Overlapping pair projectors on a graph of six sites and six bonds

Each site has d states, and Pᵢⱼ projects two sites on the pair state (i,j) = Σₖ|kk⟩/√d. Enclose the lowest eigenvalue E₀ of
  (a) H = −4P₁₂ − 4P₂₃ − P₃₄ − 4P₃₅ − P₄₅ − 3P₅₆, with d = 3
  (b) H = −2P₁₂ − 2P₂₃ − 3P₃₄ − 2P₃₅ − 2P₄₅ − 2P₅₆, with d = 4
  (c) H = −2P₁₂ − 4P₂₃ − 3P₃₄ − 4P₃₅ − 3P₄₅ − 2P₅₆, with d = 3

Bounds, including intermediate ones, are rounded outwards (lower ones down, upper ones up). Percentages come from the rounded numbers as printed.

(a) Giving each term its own lowest eigenvalue, E₀ ≥ −17. Two projectors that share a site obey PP′P = P/d², so their ranges overlap by 1/d. Divide each bond's coupling into weights w for its two ends. Around one site, Σ wP is then at most the top eigenvalue of the Gram matrix with diagonal w and other entries √(ww′)/d. That matrix is diagonal plus rank one, so a number λ, no less than any w, is at least that eigenvalue if Σ w/(dλ − (d − 1)w) ≤ 1. Split −H into the left sides of
  4P₁₂ + 3P₂₃ ≤ 4.76, as 4/6.28 + 3/8.28 ≤ 0.9993
  P₂₃ + P₃₄ + P₃₅ ≤ 5/3, as 1/3 + 1/3 + 1/3 = 1
  3P₃₅ + P₄₅ + 3P₅₆ ≤ 4.21, as 3/6.63 + 1/10.63 + 3/6.63 ≤ 0.9991
So E₀ ≥ −3191/300 ≥ −10.6367.

For an upper bound, take 2a + 2b + c with a = (1,2)(3,4)(5,6), b = (1,2)(3,5)(4,6), c = (1,4)(2,3)(5,6). Two such products, drawn together, form loops, and overlap by d^(loops − pairs). Pᵢⱼ multiplies that by 1 if i and j are an odd number of steps apart on a loop, by 1/d if an even number, and by 1/d² if on different loops. So
  ⟨a|H|a⟩ = −(8 + 9/9) = −9
  ⟨a|b⟩ = 1/3, ⟨a|H|b⟩ = −(1/3)(12 + 1/3 + 4/9) = −115/27
  ⟨a|c⟩ = 1/3, ⟨a|H|c⟩ = −(1/3)(12 + 5/9) = −113/27
  ⟨b|H|b⟩ = −(8 + 9/9) = −9
  ⟨b|c⟩ = 1/9, ⟨b|H|c⟩ = −(1/9)(16 + 1/3) = −49/27
  ⟨c|H|c⟩ = −(7 + 10/9) = −73/9
and ⟨H⟩ = [4·(−9) + 8·(−115/27) + 4·(−113/27) + 4·(−9) + 4·(−49/27) − 73/9]/[4 + 8·(1/3) + 4·(1/3) + 4 + 4·(1/9) + 1] = −3731/363 ≤ −10.2782.

Hence −10.6367 ≤ E₀ ≤ −10.2782, a gap of 4.3% of the trial energy's depth below the spectrum's mean (at −17/9). Numerically (uncertified) E₀ ≈ −10.4028, so the lower bound has 65% of the slack.

(b) Term by term, E₀ ≥ −13. Split −H into the left sides of
  2P₁₂ + P₂₃ ≤ 2.12, as 2/2.48 + 1/5.48 ≤ 0.9890
  P₂₃ + 2P₃₄ + P₃₅ ≤ 2.25, as 1/6 + 2/3 + 1/6 = 1
  P₃₄ + (1/2)P₄₅ ≤ 1.06, as 1/1.24 + 0.5/2.74 ≤ 0.9890
  P₃₅ + (3/2)P₄₅ + 2P₅₆ ≤ 2.41, as 1/6.64 + 1.5/5.14 + 2/3.64 ≤ 0.9919
So E₀ ≥ −7.84.

For an upper bound, take 5a + b + c with a = (1,2)(3,4)(5,6), b = (1,2)(3,5)(4,6), c = (1,2)(3,6)(4,5). So
  ⟨a|H|a⟩ = −(7 + 6/16) = −59/8
  ⟨a|b⟩ = 1/4, ⟨a|H|b⟩ = −(1/4)(9 + 2/4 + 2/16) = −77/32
  ⟨a|c⟩ = 1/4, ⟨a|H|c⟩ = −(1/4)(9 + 2/4 + 2/16) = −77/32
  ⟨b|H|b⟩ = −(4 + 9/16) = −73/16
  ⟨b|c⟩ = 1/4, ⟨b|H|c⟩ = −(1/4)(6 + 5/4 + 2/16) = −59/32
  ⟨c|H|c⟩ = −(4 + 9/16) = −73/16
and ⟨H⟩ = [25·(−59/8) + 10·(−77/32) + 10·(−77/32) − 73/16 + 2·(−59/32) − 73/16]/[25 + 10·(1/4) + 10·(1/4) + 1 + 2·(1/4) + 1] = −785/104 ≤ −7.5480.

Hence −7.84 ≤ E₀ ≤ −7.5480, a gap of 4.3% of the trial energy's depth below the spectrum's mean (at −13/16). Numerically E₀ ≈ −7.6242, so the lower bound has 74% of the slack.

(c) Term by term, E₀ ≥ −18. Split −H into the left sides of
  2P₁₂ + (3/2)P₂₃ ≤ 2.38, as 2/3.14 + 1.5/4.14 ≤ 0.9993
  (5/2)P₂₃ + (5/2)P₃₄ + 2P₃₅ ≤ 3.92, as 2.5/6.76 + 2.5/6.76 + 2/7.76 ≤ 0.9974
  (1/2)P₃₄ + (1/2)P₄₅ ≤ 2/3, as 0.5/1 + 0.5/1 = 1
  2P₃₅ + (5/2)P₄₅ + 2P₅₆ ≤ 3.65, as 2/6.95 + 2.5/5.95 + 2/6.95 ≤ 0.9958
So E₀ ≥ −637/60 ≥ −10.6167.

For an upper bound, take a + b + c with a = (1,2)(3,4)(5,6), b = (1,2)(3,5)(4,6), c = (1,6)(2,3)(4,5). So
  ⟨a|H|a⟩ = −(7 + 11/9) = −74/9
  ⟨a|b⟩ = 1/3, ⟨a|H|b⟩ = −(1/3)(11 + 3/3 + 4/9) = −112/27
  ⟨a|c⟩ = 1/9, ⟨a|H|c⟩ = −(1/9)(14 + 4/3) = −46/27
  ⟨b|H|b⟩ = −(6 + 12/9) = −22/3
  ⟨b|c⟩ = 1/9, ⟨b|H|c⟩ = −(1/9)(13 + 5/3) = −44/27
  ⟨c|H|c⟩ = −(7 + 11/9) = −74/9
and ⟨H⟩ = [−74/9 + 2·(−112/27) + 2·(−46/27) − 22/3 + 2·(−44/27) − 74/9]/[1 + 2·(1/3) + 2·(1/9) + 1 + 2·(1/9) + 1] = −1046/111 ≤ −9.4234.

Hence −10.6167 ≤ E₀ ≤ −9.4234, a gap of 16% of the trial energy's depth below the spectrum's mean (at −2). Numerically E₀ ≈ −9.9370, so the lower bound has 57% of the slack.